Choosing N-representability conditions beyond P, Q and G: 6 electrons in 6 orbitals of acrolein with the three bonds at C3 in one plane

Acrolein (C₃H₄O, SMILES C=CC=O, with its heavy atoms numbered from the left), with the three bonds at C3 in one plane. Bond lengths in Å: C1–C2 1.33; C2–C3 1.47; C3–O 1.20. We keep 6 electrons in 6 delocalized RHF/6-31G orbitals, named by their main parts, and freeze the other 24. Filled in the mean field: 1 = σ(C2–C3), 2 = π(C3–O) + π(C1–C2), 3 = π(C3–O) − π(C1–C2). Empty: 4 = π*(C3–O) − π*(C1–C2), 5 = π*(C3–O) + π*(C1–C2), 6 = σ*(C2–C3).

H = Σ h_pq E_pq + ½ Σ (pq|rs)(E_pq E_rs − δ_qr E_ps), where E_pq = a_p†a_q + b_p†b_q, and a and b annihilate up and down electrons. Our bounds are for this finite model, defined by these rounded integrals, with h_pq = h_qp, (pq|rs) = (qp|rs) = (rs|pq) and all others zero. Repulsion integrals under 12 were replaced by their mean field. All energies are in millihartree.
h11 = −2991, h22 = −2262, h33 = −1975, h44 = −1869, h55 = −1862, h66 = −1950, h16 = 8, h23 = 4, h24 = −190, h25 = −42, h34 = 189, h35 = −216, h45 = −144
(11|11) = 720, (11|22) = 384, (11|33) = 356, (11|44) = 390, (11|55) = 445, (11|66) = 652, (22|22) = 476, (22|33) = 286, (22|44) = 369, (22|55) = 364, (22|66) = 389, (33|33) = 386, (33|44) = 344, (33|55) = 360, (33|66) = 359, (44|44) = 379, (44|55) = 377, (44|66) = 390, (55|55) = 414, (55|66) = 454, (66|66) = 641
(12|12) = 23, (13|13) = 13, (14|14) = 29, (15|15) = 18, (16|16) = 152, (23|23) = 79, (24|24) = 92, (25|25) = 67, (26|26) = 12, (34|34) = 87, (35|35) = 76, (45|45) = 138, (46|46) = 15, (56|56) = 29
(11|23) = −32, (11|24) = 101, (11|25) = 32, (11|34) = −55, (11|35) = 89, (11|45) = 27, (22|16) = −55, (22|23) = 93, (22|24) = −31, (22|25) = −18, (22|34) = −80, (22|45) = 122, (33|16) = 52, (33|23) = −45, (33|25) = −17, (33|34) = 19, (33|35) = 20, (33|45) = −68, (44|16) = −18, (44|45) = 18, (55|23) = −13, (55|24) = 37, (55|34) = −22, (55|35) = 44, (66|23) = −24, (66|24) = 89, (66|25) = 28, (66|34) = −53, (66|35) = 88, (66|45) = 29
(12|13) = −12, (12|14) = 25, (12|56) = −23, (13|14) = −14, (13|56) = 15, (14|56) = −26, (15|26) = −13, (15|46) = −16, (16|23) = −44, (16|24) = −14, (16|25) = −49, (16|35) = 36, (16|45) = −88, (23|24) = −48, (23|25) = −20, (23|34) = −44, (23|35) = −31, (23|45) = 86, (24|25) = 59, (24|35) = 52, (25|34) = 39, (25|45) = 14, (26|46) = 12, (34|35) = −40, (34|45) = −62, (35|45) = −12, (36|56) = 14

How cheaply can we bound the energy E of the lowest singlet to within 3? The variational 2-RDM (two-electron reduced density matrix) lower bound, or bootstrap, is a semidefinite program. Its unknowns are the one- and two-body moments (expectation values), and it minimizes ⟨H⟩ under conditions that the true state meets. The moments that it finds, the minimizer, need not be those of any state. They can be taken real, and averaged over spin rotations and the changes of orbitals' signs that leave H unchanged. We start with the sum rules ⟨N⟩ = 6, ⟨E_pq N⟩ = 6⟨E_pq⟩ and ⟨S²⟩ = 0, and with ⟨O†O⟩ ≥ 0 for every O that removes two electrons (the P condition), adds two (Q) or moves one (G). At each step we try further conditions, going on to larger ones, up to a limit, if none gains much. We shortlist them by their results, and from that list keep the cheapest that meets the target, or else the cheapest that gains at least nine tenths as much as the best.

For orbital 1, say, α1 = a1†a1, β1 = b1†b1, α1′ = 1 − α1, n1 = E11, m1 = 2 − n1, S1 is its spin, and z1, s1 and d1 project on zero, single and double occupation. A configuration lists the number of electrons in each orbital. The upper bound comes from a truncated configuration-interaction (CI) trial state, here multireference CISD (up to two electrons moved from 222000 or 220200), at −9077.24. Its main configurations, with their weights rounded down, are 222000 91.3%, 220200 2.3%, 211110 1.4%, 202200 1.0%, 220110 0.87%, 202110 0.79%. We build several such states with the help of full CI, which is affordable here, and pick one with a small error. Full CI also guides the search, by showing how much is left to gain. Numbers are computed in floating point unless they are called proved. Proved bounds are rounded outwards. Unproved energies and gains can be off by 1 in their last digit, as we round them so that they add up. Working uses the printed numbers, an expectation value given without working uses the unrounded moments, and a 0 may be a small number rounded.

Step 1. P, Q and G give −9085.59, which leaves a gap of 8.35. We show a few of the moments, rounded, in units of 10⁻⁴. We mostly pick ones that differ a lot from the trial state's, or that a test below depends on.
moment | meaning | trial state | minimizer
z1 | σ(C2–C3) empty | 46 | 77
z3 | orbital 3 empty | 394 | 467
m1m2 | holes in σ(C2–C3) times holes in orbital 2 | 21 | 226
m1n5 | holes in σ(C2–C3) times electrons in orbital 5 | 36 | 264
m2n4 | holes in orbital 2 times electrons in orbital 4 | 807 | 933
m3n4 | holes in orbital 3 times electrons in orbital 4 | 1342 | 1661
E51E62 | electrons from σ(C2–C3) to orbital 5 and from orbital 2 to σ*(C2–C3) | −77 | 699
Against the trial state, the minimizer changes the terms of H that move no electrons by +10.4. Among the others, it saves most on moving two electrons from σ(C2–C3) and orbital 2 to orbital 5 and σ*(C2–C3) (−5.1), then a pair from σ(C2–C3) to σ*(C2–C3) (−3.0), then a pair from orbital 3 to orbital 4 (−2.9).
With K = n4 + n5 + n6 electrons excited, ⟨K(K − 1)⟩/⟨K⟩ would be 1 for double excitations alone. It is 1.05 in the trial state and 1.73 in the minimizer, whose excitations come in larger bunches.

Erdahl's T1 condition is ⟨O†O + OO†⟩ ≥ 0 for any sum O of products of three annihilators. The three-body terms cancel. T2 is like T1, but for products of a creator followed by two annihilators. The negative eigenvalues of the whole T1 matrix, over spin orbitals, add up to −2178 in those units, with most weight on products of the orbitals 234 (8%), 135 (8%), 246 (8%) and 156 (6%). Those of T2 add up to −10502, led by 3†16 (3%), 4†15 (3%), 2†15 (3%) and 6†35 (2%).

To find the numbered tests, we scan thousands of simple inequalities at the minimizer, and pick a few that it breaks, favouring short ones with a large estimated gain. For contrast, we sometimes add one that it meets.

(1) This tests the amplitude for moving an electron from orbital 2 to orbital 5 with the T1 operators u = a2a3b4, v = a2b3a4 and w = a3a4b5, writing (u,v) for ⟨u†v + vu†⟩.
(u,u) = ⟨α2α3β4 + α2′α3′β4′⟩ = ⟨β4 + α2′α3′ − α2′β4 − α3′β4⟩ = 562 + 82 − 209 − 432 = 3
(v,v) = ⟨α2β3α4 + α2′β3′α4′⟩ = ⟨α4 + α2′β3′ − α2′α4 − β3′α4⟩ = 562 + 137 − 258 − 432 = 9
(w,w) = ⟨α3α4β5 + α3′α4′β5′⟩ = ⟨α3′ − α3′α4 − α3′β5 + α4β5⟩ = 526 − 399 − 183 + 211 = 155
(u,v) = ⟨−a3†b4†b3a4⟩ = 34
(u,w) = ⟨−a4†b5†b4a2⟩ = 47
(v,w) = ⟨−a3†b5†b3a2⟩ = −23
For O = 3u − 2v − w, (O,O) = 9(3) + 4(9) + 155 − 12(34) − 6(47) + 4(−23) = −564, which is impossible. The trial state gives 219.

(2) The spin of σ(C2–C3) can't pair fully with orbital 2 and σ*(C2–C3) at once. They have spin j ≤ 1, and its product with a spin ½ is at least −(j + 1)/2. So S1·(S2 + S6) ≥ −s1.
⟨s1 + S1·S2 + S1·S6⟩ = 40 + (−31) + (−33) = −24, which is impossible. The trial state gives 4.3.

(3) Let T = S3 + S5 + S6, the spin of orbitals 3, 5 and 6, and X = s5 − s3 − s6. If just 5 is singly occupied, X = 1 and a spin is left over, so T² ≥ ¾. Otherwise X ≤ 0. So T² ≥ ¾X.
⟨T² − ¾X⟩ = ⟨(3/2) s3 + (3/2) s6 + 2 S3·S5 + 2 S3·S6 + 2 S5·S6⟩ = (3/2)(119) + (3/2)(51) + 2(−62) + 2(−7) + 2(−39) = 39, so it holds. The trial state gives 206.

(4) The spin of orbital 4 can couple to orbital 3 only while that holds one electron, and S3·S4 is −¾ in a singlet and ¼ in a triplet. So S3·S4 ≤ ¼ s3.
⟨¼ s3 − S3·S4⟩ = ¼(119) − 50 = −20.25, which is impossible. The trial state gives 24. Mixing in 20.25/44.25 ≈ 46% of the trial state would repair it, so alone it can close at most that much of the gap.

T2′ extends T2 by letting each of its two squares add its own single annihilators, on any of the same orbitals, to O. Braces limit O to some orbitals. Doublet or quartet limits O to that spin.
A condition's cost is its number of Lagrange multipliers: one for an equation or inequality, and r(r + 1)/2 for each spin block with r rows, which makes 2034 for P, Q and G. Its least eigenvalue is that of its matrix at the current minimizer, in the moments' units, with a row for each distinct product of operators. Its gain is the rise in the bound when we add it and solve again.
To search for good orbitals for a type of condition, we estimate the gains of many choices, solve with up to three of the most promising, and list the best. Other candidates may just take the orbitals of a numbered test. In all we solve with 16 conditions, and list 8.
condition | cost | least eigenvalue | gain
(4) alone | 1 | – | 0.11
(1) with any coefficients | 6 | −40 | 0.34
T2 on {3,4} | 39 | −23 | 0.06
(2) for every choice of orbitals | 60 | – | 0.32
T2′ on {3,4} | 81 | −41 | 0.13
quartet T1 | 210 | −36 | 1.17
T1 on {2,3,4,5} | 220 | −58 | 2.00
quartet T2 on {1,2,5,6} | 300 | −26 | 1.52
We keep T1 on {2,3,4,5}, and the gap falls to 6.35.

Step 2.
moment | meaning | trial state | minimizer
z1 | σ(C2–C3) empty | 46 | 75
m1n5 | holes in σ(C2–C3) times electrons in orbital 5 | 36 | 249
m1n6 | holes in σ(C2–C3) times electrons in σ*(C2–C3) | 210 | 332
n5n6 | electrons in orbital 5 times electrons in σ*(C2–C3) | 33 | 245
E51E62 | electrons from σ(C2–C3) to orbital 5 and from orbital 2 to σ*(C2–C3) | −77 | 702
⟨K(K − 1)⟩/⟨K⟩ is 1.60, against 1.05 in the trial state.

The negative eigenvalues of T1 add up to −1466, led by 135 (10%), 246 (10%), 145 (8%) and 236 (6%). Those of T2 add up to −7120, led by 2†15 (4%), 5†26 (3%), 1†24 (3%) and 3†15 (3%).

(5) This tests the amplitude for moving two electrons from σ(C2–C3) and orbital 2 to orbital 5 and σ*(C2–C3) with the T1 operators u = a1b5a6, v = a1b1a2 and w = a2a4b4.
(u,u) = ⟨α1β5α6 + α1′β5′α6′⟩ = ⟨α1′ − α1′β5 − α1′α6 + β5α6⟩ = 92 − 70 − 91 + 68 = −1, which is already impossible
(v,v) = ⟨α1β1α2 + α1′β1′α2′⟩ = ⟨1 − α1′ − β1′ − α2′ + α1′β1′ + α1′α2′ + β1′α2′⟩ = 10000 − 92 − 92 − 359 + 75 + 47 + 64 = 9643
(w,w) = ⟨α2α4β4 + α2′α4′β4′⟩ = ⟨α2′ − α2′α4 − α2′β4 + α4β4⟩ = 359 − 255 − 225 + 400 = 279
(u,v) = ⟨a6†b5†b1a2⟩ = 393
(u,w) = 0
(v,w) = ⟨a4†b4†b1a1⟩ = −369
For O = 20u − v − w, (O,O) = 400(−1) + 9643 + 279 − 40(393) − 40(0) + 2(−369) = −6936, which is impossible. The trial state gives 7210.

(6) W = S1·S6 − 2 S1·S5 vanishes unless σ(C2–C3) has an unpaired electron. If only orbital 6 has one too, W ≥ −¾, and if only 5 has, W ≥ −½. If both have, W is −¼ in the quartet and ¼ ± ½√7 in the doublets. So, rounding down, W ≥ −(9/8) s1.
⟨(9/8) s1 + S1·S6 − 2 S1·S5⟩ = (9/8)(33) + (−24) − 2(24) ≈ −35, which is impossible. The trial state gives 6.8.

Three sets in braces give the orbitals for each of O's three factors. We can ask that a few orbitals have a positive reduced density matrix, with only the electron numbers and spins that the other orbitals can complete. Its higher moments are new unknowns, shared with any other condition on those orbitals. A density matrix has a row for each allowed state. Higher moments are chosen to make the least eigenvalue as large as possible, even where kept conditions share them.
We solve with 17 conditions, and list 8.
condition | cost | least eigenvalue | gain
(5) with any coefficients | 6 | −19 | 0.62
T1 on {1,2,6} | 37 | −17 | 0.39
T2 on {1,5} | 39 | −16 | 0.07
T2′ on {1,5} | 81 | −19 | 0.08
density matrix of {1,2,6} | 105 | −2.4 | 1.03
density matrix of {1,5,6} | 105 | −2.5 | 0.84
T1 on {1,4}{2,6}{1,4,5} | 157 | −31 | 1.18
quartet T2 on {1,2,5,6} | 300 | −23 | 1.61
We keep quartet T2 on {1,2,5,6}, and the gap falls to 4.74.

Step 3.
moment | meaning | trial state | minimizer
d6 | σ*(C2–C3) doubly occupied | 44 | 57
m1n4 | holes in σ(C2–C3) times electrons in orbital 4 | 17 | 276
m1n6 | holes in σ(C2–C3) times electrons in σ*(C2–C3) | 210 | 297
n4n6 | electrons in orbital 4 times electrons in σ*(C2–C3) | 9 | 259
E51E62 | electrons from σ(C2–C3) to orbital 5 and from orbital 2 to σ*(C2–C3) | −77 | 375
⟨K(K − 1)⟩/⟨K⟩ is 1.68, against 1.05 in the trial state.

The negative eigenvalues of T1 add up to −1161, led by 145 (12%), 236 (10%), 135 (7%) and 246 (7%). Those of T2 add up to −5683, led by 3†15 (5%), 4†36 (4%), 5†36 (4%) and 3†14 (4%).

(7) X = m1 − n6, or 2 less the electrons in σ(C2–C3) and σ*(C2–C3), takes integer values, so X² ≥ X.
⟨X⟩ = ⟨m1 − n6⟩ = 186 − 166 = 20
⟨X²⟩ = ⟨m1 + n6 + 2 z1 + 2 d6 − 2 m1n6⟩ = 186 + 166 + 2(67) + 2(57) − 2(297) = 6
⟨½X(X − 1)⟩ = ½(6) − ½(20) = −7, which is impossible. The trial state gives 3.4.

We solve with 30 conditions, and list 12. From a long list like this one we also drop some at random, but never the best of all.
condition | cost | least eigenvalue | gain
density matrix of {1,6} | 15 | −0.94 | 0.07
(7) for every choice of orbitals | 15 | – | 0.07
T2 on {1,2} | 39 | 18 | 0.00
quartet T1 on {1,2,3,5,6} | 55 | −4.3 | 0.05
density matrix of {1,3,6} | 105 | −2.1 | 0.44
T1 on {1,4}{2,6}{1,4,5} | 157 | −13 | 0.39
T1 on {1,4,5,6} | 220 | −13 | 0.39
density matrices of {1,2,6}, {1,3,6} and {1,4,6} | 315 | −2.1 | 0.60
quartet T2 on {1,2,4,5}†{1,4,5,6}{3,4,5,6} | 820 | −33 | 0.59
T1 on {1,2,4,5,6} | 875 | −21 | 0.83
T2 on {1,2,3,4,5,6}†{6}{1,2,3,4,6} | 1785 | −31 | 0.96
T1 on {4,5,6}{1,2,3,5}{1,2,3,4,6} | 2020 | −53 | 1.71
We keep T1 on {4,5,6}{1,2,3,5}{1,2,3,4,6}, and the gap falls to 3.03.

Step 4.
moment | meaning | trial state | minimizer
m1m3 | holes in σ(C2–C3) times holes in orbital 3 | 22 | 121
m1n4 | holes in σ(C2–C3) times electrons in orbital 4 | 17 | 153
n4n6 | electrons in orbital 4 times electrons in σ*(C2–C3) | 9 | 133
E61² | a pair from σ(C2–C3) to σ*(C2–C3) | −1276 | −1417
E51E62 | electrons from σ(C2–C3) to orbital 5 and from orbital 2 to σ*(C2–C3) | −77 | 52
Against the trial state, the minimizer changes the terms of H that move no electrons by +6.1. Among the others, it saves most on moving a pair from σ(C2–C3) to σ*(C2–C3) (−2.1), then two electrons from σ(C2–C3) and orbital 2 to orbital 5 and σ*(C2–C3) (−1.3), then two electrons from orbitals 2 and 3 to orbitals 4 and 5 (−1.1).
⟨K(K − 1)⟩/⟨K⟩ is 1.34, against 1.05 in the trial state.

The negative eigenvalues of T2 add up to −750, led by 6†16 (4%), 4†35 (4%), 4†34 (3%) and 1†16 (3%).

We solve with 9 conditions, and list 4.
condition | cost | least eigenvalue | gain
T2 on {1,4,6} | 423 | −0.47 | 0.00
density matrix of {2,3,4,5} | 860 | −0.41 | 0.34
T2 on {1,2,3,4,5,6}†{6}{1,2,3,4,6} | 1785 | −2.1 | 0.09
quartet T2 on {1,2,4,5}†{1,2,3,5,6}{2,3,4,5,6} | 1830 | −5.6 | 0.25
The last addition has cut the gain of T2 on {1,2,3,4,5,6}†{6}{1,2,3,4,6} from 0.96 to 0.09. We keep the density matrix of {2,3,4,5}, and the gap falls to 2.69.

These four additions cost 3400, and meet the target. Leaving out each addition in turn would lose 0.00, 0.18, 1.43 and 0.34. So quartet T2 on {1,2,5,6}, the costliest that the target can spare, could now be dropped, which would save 300 and leave a gap of 2.87. For comparison, P, Q and G would leave 2.57 with all of T1 at a cost of 2695, or 1.54 with all of T2′ at a cost of 30201.

For the conditions that we kept, the Lagrange multipliers write H as a constant plus terms with nonnegative expectation values (a sum-of-squares certificate, too long to print). Rounding them and the trial state, checking in exact arithmetic and rounding the result outwards proves −9079.93 ≤ E ≤ −9077.23.
Evaluating the certificate in the trial state shows where the remaining gap is, rounded so as to add up: 0.21 in P, 0.14 in Q, 1.32 in G, 0.09 in quartet T2 on {1,2,5,6}, 0.49 in T1 on {4,5,6}{1,2,3,5}{1,2,3,4,6} and 0.44 in the density matrix of {2,3,4,5}. The other condition has under 0.01. Full CI gives −9078.66, so 1.42 of the gap is the trial state's own error.